A Delsarte–Yudin test of a cyclic code of length 14 and dimension 8 over GF(2) as a ground state of exp(−r²) on S¹³

N = 256 classical particles lie on the unit sphere in ℝ¹⁴, and r is the chord between two. The energy E sums exp(−r²) over all 32640 pairs, and E₀ is its minimum. The candidate is the sequences of length 14 over GF(2) that obey the linear recurrence with characteristic polynomial z⁸ + z⁶ + z⁴ + 1, with each symbol replaced by ±1 and the whole vector normalized.

Bounds are rounded outwards (lower ones down, upper ones up). Unlike other decimals, differences from a bound (also as percentages) use its printed value.

Words that differ in w places have the inner product 1 − (1/7)w. The code is linear, and listing it gives each word's partners as 14 at w = 3, 14 at w = 4, 49 at w = 6, 100 at w = 7, 49 at w = 8, 14 at w = 10, 14 at w = 11, 1 at w = 14.

With t = x·y = 1 − r²/2, a pair has f(t) = exp(2t − 2). The zonal polynomials of S¹³ are P₁ = t, P₂ = (14t² − 1)/13, P₃ = (16t³ − 3t)/13, P₄ = (96t⁴ − 32t² + 1)/65, P₅ = (24t⁵ − 12t³ + t)/13, P₆ = (528t⁶ − 360t⁴ + 54t² − 1)/221, … Decimals are calculated from unrounded values, and then rounded.
t | partners n | f | P₂ | P₃ | P₄ | P₅
−1 | 1 | 0.0183156 | 1 | −1 | 1 | −1
−4/7 | 14 | 0.0431593 | 25/91 | −436/4459 | 1889/156065 | 3452/218491
−3/7 | 14 | 0.0574326 | 11/91 | 9/4459 | −787/31213 | 2841/218491
−1/7 | 49 | 0.101701 | −5/91 | 131/4459 | 929/156065 | −1837/218491
0 | 100 | 0.135335 | −1/13 | 0 | 1/65 | 0
1/7 | 49 | 0.180092 | −5/91 | −131/4459 | 929/156065 | 1837/218491
3/7 | 14 | 0.318907 | 11/91 | −9/4459 | −787/31213 | −2841/218491
4/7 | 14 | 0.424373 | 25/91 | 436/4459 | 1889/156065 | −3452/218491
So E/N = ½ Σ n f = 19.587. The candidate's structure factors S_k = 1 + Σ n P_k are S₁ = 0, S₂ = 0, S₃ = 0, S₄ = 83712/22295, S₅ = 0, S₆ = 1.1072, so it's a 3-design. Any configuration's S_k are sums of squares, and for h = Σ c_k P_k,
2E/N = 256c₀ − h(1) + Σ n (f − h) + Σ_(k≥1) c_k S_k.
A bound needs h ≤ f and c₁, c₂, … ≥ 0.

In an ideal 5-design, the 255 partners would have Σt = −1, Σt² = 121/7, Σt³ = −1, Σt⁴ = 17/7, Σt⁵ = −1. Gauss quadrature puts them at the roots of 2192t³ + 1456t² − 229t − 91, that is at −0.7294, −0.2082, 0.2734, with weights 5.43, 135.53, 114.04. Let h touch f nearby. The divided differences of f at −2/3, −2/3, −1/3, −1/3, 1/3, 1/3 are
order 0: 0.035674, 0.035674, 0.0694835, 0.0694835, 0.263597, 0.263597
order 1: 0.071348, 0.101428, 0.138967, 0.291171, 0.527194
order 2: 0.0902412, 0.112616, 0.228305, 0.354036
order 3: 0.0671233, 0.11569, 0.188595
order 4: 0.0485666, 0.0729054
order 5: 0.0243388
Newton's products expand as
t + 2/3 = 2/3 + P₁
(t + 2/3)² = 65/126 + (4/3) P₁ + (13/14) P₂
(t + 2/3)²(t + 1/3) = 101/378 + (155/144) P₁ + (65/42) P₂ + (13/16) P₃
(t + 2/3)²(t + 1/3)² = 3011/18144 + (59/72) P₁ + (104/63) P₂ + (13/8) P₃ + (65/96) P₄
(t + 2/3)²(t + 1/3)²(t − 1/3) = 25/7776 + (257/2592) P₁ + (13/27) P₂ + (299/288) P₃ + (325/288) P₄ + (13/24) P₅
So h = 0.155865 + 0.306131 P₁ + 0.279569 P₂ + 0.158727 P₃ + 0.0603493 P₄ + 0.0131835 P₅. The slack f − h = (t + 2/3)²(t + 1/3)²(t − 1/3)² f⁽⁶⁾(ξ)/720 is nonnegative, like every derivative of f. Hence E₀/N ≥ (256c₀ − h(1))/2 ≈ (256 × 0.155865 − 0.973825)/2, and
19.463 ≤ E₀/N ≤ 19.587.

These bounds differ by 0.124, which is 42% of the 0.293 saved over random positions. Of the slack, 0.2% comes from t = −1, under 0.1% from t = −4/7, under 0.1% from t = −3/7, 0.4% from t = −1/7, 1.9% from t = 0, 1.0% from t = 1/7, 0.4% from t = 3/7, 4.1% from t = 4/7 and 92.0% from S₄. The candidate is not a ground state: numerical descent reaches a verified E/N ≤ 19.470, which is below the candidate's E/N by 0.117, or 94% of the gap. So 19.463 ≤ E₀/N ≤ 19.470.

Lower degrees give 17.1 (degree 1, contacts at −0.004), 18.5 (degree 2, contacts at −1, 0.064), 19.42 (degree 3, contacts at −0.288, 0.234) and 19.46 (degree 4, contacts at −1, −0.238, 0.263).